Anticommutation bounds for the Ising–Dzyaloshinskii–Moriya model on a ring of 5

With Pauli matrices X, Y, Z on 5 sites, H is the sum of
3ZᵢZⱼ + XᵢYⱼ − YᵢXⱼ on i–j = 1–2, 1–5, 2–3, 3–4, 4–5
Bound its lowest eigenvalue E₀.

Bounds, including those on the stars' eigenvalues, are rounded outwards (lower ones down, upper ones up). Percentages come from the printed bounds.

The 15 terms alone give E₀ ≥ −5×3 − 10×1 = −25. If strings P anticommute in pairs, (Σ cP)² = Σ c². Split H into such groups, and add up their minima:
  3Z₁Z₂ + X₂Y₃ ≥ −√10
  X₁Y₂ ≥ −1
  −Y₁X₂ + X₁Y₅ ≥ −√2
  3Z₁Z₅ − Y₄X₅ ≥ −√10
  −Y₁X₅ + 3Z₄Z₅ ≥ −√10
  3Z₂Z₃ − Y₃X₄ ≥ −√10
  −Y₂X₃ + 3Z₃Z₄ ≥ −√10
  X₃Y₄ + X₄Y₅ ≥ −√2
So E₀ ≥ −5×√10 − 1 − 2×√2 ≥ −19.640.

Halving some terms between two groups does better:
  1.5Z₁Z₂ + X₁Y₅ ≥ −√3.25
  1.5Z₁Z₂ − Y₂X₃ ≥ −√3.25
  X₁Y₂ + 1.5Z₁Z₅ ≥ −√3.25
  −Y₁X₂ + 1.5Z₂Z₃ ≥ −√3.25
  1.5Z₁Z₅ − Y₄X₅ ≥ −√3.25
  −Y₁X₅ + 1.5Z₄Z₅ ≥ −√3.25
  1.5Z₂Z₃ + X₃Y₄ ≥ −√3.25
  X₂Y₃ + 1.5Z₃Z₄ ≥ −√3.25
  1.5Z₃Z₄ + X₄Y₅ ≥ −√3.25
  −Y₃X₄ + 1.5Z₄Z₅ ≥ −√3.25
So E₀ ≥ −10×√3.25 ≥ −18.028.

Or split H into stars, each with half of each of one site's bonds. Their lowest eigenvalues are at least −3.562 for {1…5}, so E₀ ≥ −17.81.

From above, take a stabilizer state with Z₁Z₂ = Z₂Z₃ = Z₄Z₅ = X₄Y₅ = −1. Then Y₄X₅ = Z₄Z₅·X₄Y₅ = +1. The other 10 terms average 0, as each anticommutes with one of these (X₁Y₂ with Z₂Z₃, Y₁X₂ with Z₂Z₃, Z₁Z₅ with X₄Y₅, X₁Y₅ with Z₁Z₂, Y₁X₅ with Z₁Z₂, X₂Y₃ with Z₁Z₂, Y₂X₃ with Z₁Z₂, Z₃Z₄ with X₄Y₅, …). So E₀ ≤ −3×3 − 2×1 = −11.

Diagonalization certifies −13.67227 ≤ E₀ ≤ −13.67226. Relative to that upper bound, the groups are 32% off, the stars 30% and the stabilizer state 20%. A moment bound minimizes ⟨H⟩ requiring only ⟨O†O⟩ ≥ 0, for O in the span of 1 and:
  the 15 single Paulis (50 moments after symmetry): E₀ ≥ −21.646, 58% off
  the 15 terms, knowing only which anticommute (Lovász): E₀ ≥ −17.491, 28% off
  the terms, with their true products (75 moments): E₀ ≥ −17.361, 27% off
  + all strings on a site or bond (255 moments): E₀ ≥ −15.313, 12% off
  + products of touching terms (255 moments): E₀ ≥ −13.67227, <0.001% off
  + products of any two terms (255 moments, 0.4 s): E₀ ≥ −13.67227, <0.001% off

Uncertified means of each type of term:
term | Lovász | last relaxation | a ground state
ZZ | −0.858 | −0.560 | −0.560
XY | −0.463 | −0.527 | −0.527
YX | 0.463 | 0.527 | 0.527